3-state Potts model on the kagome lattice, with J₁, J₂, J₃, J₃′ and J₅

The infinite kagome lattice consists of the integer points (x, y) with x and y not both even, with metric R² = x² + xy + y². Each site has one of 3 colours s, and H = Σ J δ(sᵢ, sⱼ), counting each pair once, with couplings labelled by symmetry class.

class | R² | example | pairs per site
1 | 1 | (1,0) to (0,1) | 2
2 | 3 | (−1,0) to (0,1) | 2
3 | 4 | (0,1) to (2,1), a site at its midpoint | 2
3′ | 4 | (−1,0) to (1,0), no site at its midpoint | 1
5 | 9 | (0,1) to (3,1) | 2

Bound the ground-state energy per site, E₀, for (J₁, J₂, J₃, J₃′, J₅) = (4, 2, 2, −2, 1), (12, 1, 1, 3, 1) and (4, −1, 2, 2, 1).

With spatial averages P = ⟨δ(sᵢ, sⱼ)⟩, the energy per site is E = 2J₁P₁ + 2J₂P₂ + 2J₃P₃ + J₃′P₃′ + 2J₅P₅. An inequality that holds in every state of a small cluster can be averaged over all the cluster's symmetry images. That makes it a linear constraint on these moments in any configuration, periodic or not. Below, a, b, c, … are the values on a cluster's sites, in order, and brackets give the classes of their pairs. Each step adds a constraint that the last optimum violates, and minimizes E again. The steps were picked from a wider search, with the final certificate known.

For (4, 2, 2, −2, 1), E = 8P₁ + 4P₂ + 4P₃ − 2P₃′ + 2P₅. Term by term, E ≥ −2 at the moments (P₁, P₂, P₃, P₃′, P₅) = (0, 0, 0, 1, 0).
On the 4-site cluster a (1,0), b (−1,1), c (0,1), d (2,1) [ac, bc in class 1; ab, ad in 2; cd in 3; bd in 5], unit weights give ⟨Σ N²⟩ = 4 + 4P₁ + 4P₂ + 2P₃ + 2P₅ ≥ 4+1+1, or L₁ = −1 + 2P₁ + 2P₂ + P₃ + P₅ ≥ 0. Here N is the total weight of the sites of one colour, and 3 integers with a given sum have the least Σ N² when as equal as possible. It was −1 at the last optimum; now linear programming gives E ≥ 0 at (0, 0, 0, 1, 1).
On the 4-site cluster a (1,0), b (0,1), c (1,1), d (2,1) [ab, ac, bc, cd in 1; ad in 2; bd in 3], unit weights give ⟨Σ N²⟩ = 4 + 8P₁ + 2P₂ + 2P₃ ≥ 4+1+1, or L₂ = −1 + 4P₁ + P₂ + P₃ ≥ 0. It was −1; now E ≥ 2/3 at (1/6, 1/3, 0, 1, 0).
On the straight row a (−1,1), b (0,1), c (1,1), d (2,1) [ab, bc, cd in 1; ac, bd in 3; ad in 5], unit weights give ⟨Σ N²⟩ = 4 + 6P₁ + 4P₃ + 2P₅ ≥ 4+1+1, or L₃ = −1 + 3P₁ + 2P₃ + P₅ ≥ 0. It was −1/2; now E ≥ 8/9 at (2/9, 1/9, 0, 1, 1/3).
On (−1,0), (1,0), (0,1) [bc in 1; ac in 2; ab in 3′], weights 1, −1, 1 give ⟨Σ N²⟩ = 3 − 2P₁ + 2P₂ − 2P₃′ ≥ 1, or L₄ = 1 − P₁ + P₂ − P₃′ ≥ 0. It was −1/9; now E ≥ 1 at (1/6, 1/6, 1/6, 1, 1/6).
On a (1,0), b (−1,1), c (0,1), d (1,1), e (2,1) [ac, ad, bc, cd, de in 1; ab, ae in 2; bd, ce in 3; be in 5], unit weights give ⟨Σ N²⟩ = 5 + 10P₁ + 4P₂ + 4P₃ + 2P₅ ≥ 4+4+1, or L₅ = −2 + 5P₁ + 2P₂ + 2P₃ + P₅ ≥ 0. It was −1/3; now E ≥ 3/2 at (1/4, 1/4, 0, 1, 1/4).
The certificate is E − 3/2 = (1/2)L₃ + L₄ + (3/2)L₅ + (1 − P₃′), in which no term is negative. From above, a search of periodic cells suggests colour 1 at (1,0), (3,0), (1,1), (3,3); colour 2 at (0,1), (1,2), (3,2), (0,3); otherwise colour 3, with periods (4,0), (0,4) (12-site 2×2 cell). Per cell 6 of 24, 6 of 24, 0 of 24, 12 of 12 and 6 of 24 pairs are alike, which matches the optimum, so E₀ = 3/2.
Relative to the ordering energy (a uniformly random configuration’s energy minus this one’s), 16/3 − 3/2 = 23/6, the gap went 91%, 39%, 22%, 16%, 13%, 0, and dropping one constraint reopens it to 1.9% (L₃), 4.3% (L₄) or 13% (L₅). For general couplings the multipliers are (7J₅ − J₁ − J₂)/2 on L₃, J₂ + 3J₅ − J₁ on L₄, (J₁ + J₂ − 3J₅)/2 on L₅, 2J₃ − 4J₅ on P₃ and J₁ − J₂ − J₃′ − 3J₅ on (1 − P₃′). Varying J₃ alone, the proof holds for J₃ ≥ 2.

For (12, 1, 1, 3, 1), E = 24P₁ + 2P₂ + 2P₃ + 3P₃′ + 2P₅. With L₁ to L₅, E ≥ 2 at (0, 0, 1, 0, 0).
On the rectangle a (0,−1), b (−1,0), c (1,0), d (0,1) [ab, cd in 1; ac, bd in 2; ad, bc in 3′], unit weights give ⟨Σ N²⟩ = 4 + 4P₁ + 4P₂ + 4P₃′ ≥ 4+1+1, or L₆ = −1 + 2P₁ + 2P₂ + 2P₃′ ≥ 0. It was −1, but (0, 1/2, 1/2, 0, 0) still reaches 2.
On a (0,−1), b (−1,0), c (1,0), d (−1,1), e (0,1), with [ab] for δ(a, b), add these lines, whose means follow the arrows:
  2([ab] + [bd] + [ce] + [de]) → 8P₁
  2[be] + [ac] + [ad] + [cd] → 5P₂
  2([ae] + [bc]) → 4P₃′
Over 3⁵ states the least sum is 3, so L₇ = −3 + 8P₁ + 5P₂ + 4P₃′ ≥ 0. It was −1/2; now E ≥ 11/5 at (0, 3/5, 1/2, 0, 0).
On (1,0), (−1,1), (2,1) [ab, ac in 2; bc in 5], weights −1, 1, 1 give ⟨Σ N²⟩ = 3 − 4P₂ + 2P₅ ≥ 1, or L₈ = 1 − 2P₂ + P₅ ≥ 0. It was −1/5; now E ≥ 19/8 at (0, 1/2, 1/2, 1/8, 0).
On a (0,−1), b (1,0), c (−2,1), d (−1,1), e (0,1), f (1,1) [be, bf, cd, de, ef in 1; ab, ad, bd in 2; ac, ce, df in 3; ae in 3′; af, bc in a further class 4, with R² = 7; cf in 5], weights −1, 1, 1, 1, 1, 1 give ⟨Σ N²⟩ = 6 + 10P₁ − 2P₂ + 2P₃ − 2P₃′ + 2P₅ ≥ 4+1+1, or L₉ = 5P₁ − P₂ + P₃ − P₃′ + P₅ ≥ 0. It was −1/8; now E ≥ 12/5 at (0, 3/5, 2/5, 0, 1/5).
On the regular hexagon a (0,−1), b (1,−1), c (−1,0), d (1,0), e (−1,1), f (0,1), add:
  2([ab] + [ac] + [bd] + [ce] + [df] + [ef]) → 12P₁
  [ad] + [ae] + [bc] + [bf] + [cf] + [de] → 6P₂
  2([af] + [be] + [cd]) → 6P₃′
Over 3⁶ states the least sum is 4, so L₁₀ = −2 + 6P₁ + 3P₂ + 3P₃′ ≥ 0. It was −1/5; now E ≥ 8/3 at (0, 2/3, 1/3, 0, 1/3).
The certificate is E − 8/3 = (1/2)L₃ + (1/2)L₈ + L₉ + (4/3)L₁₀ + (19/2)P₁. Take colour 1 where x − y ≡ 0, 2, 5 mod 8; colour 2 for 1, 4, 6; otherwise colour 3 (12-site cell). Per cell 0 of 24, 16 of 24, 8 of 24, 0 of 12 and 8 of 24 pairs are alike, which matches the optimum, so E₀ = 8/3.
Relative to the ordering energy, 11 − 8/3 = 25/3, the gap went 8.0%, 8.0%, 5.6%, 3.5%, 3.2%, 0, and dropping one constraint reopens it to 2.0% (L₉) or 3.2% (L₁₀). Dropping just L₃ or L₈ costs nothing. For general couplings the multipliers are (4J₃ + J₃′ − 2J₂ − 4J₅)/2 on L₃, (J₃′ − 2J₂)/2 on L₈, 2J₂ − 2J₃ − J₃′ + 4J₅ on L₉, (2J₂ − 2J₃ + 4J₅)/3 on L₁₀ and (4J₁ − 22J₂ + 16J₃ + 7J₃′ − 44J₅)/2 on P₁. Varying J₃′ alone, the proof holds for 2 ≤ J₃′ ≤ 4. Below 2 the structure is beaten by colour 1 where 2x + y ≡ 1 mod 4; colour 2 for 3; otherwise colour 3 (6-site cell), with moments (0, 1/3, 2/3, 1/3, 0).

For (4, −1, 2, 2, 1), E = 8P₁ − 2P₂ + 4P₃ + 2P₃′ + 2P₅. With L₁ to L₁₀, E ≥ 0 at (0, 1, 0, 0, 1).
The certificate is E = L₃ + L₈ + 5P₁ + 2P₃ + 2P₃′. Take colour 1 where x − y ≡ 0 mod 3; colour 2 for 2; otherwise colour 3 (9-site √3×√3 cell). Per cell 0 of 18, 18 of 18, 0 of 18, 0 of 9 and 18 of 18 pairs are alike, which matches the optimum, so E₀ = 0.
The simpler choice of colour 1 where 2x + y ≡ 1 mod 4; colour 2 for 3; otherwise colour 3 (6-site cell) has moments (0, 1/3, 2/3, 1/3, 0), so the certificate's nonzero terms are L₃ = 1/3, L₈ = 1/3, P₃ = 2/3 and P₃′ = 1/3, and it lies 1/3 + 1/3 + 2·(2/3) + 2·(1/3) = 8/3 above the lower bound.

The searches whose results were kept took 0.2 s.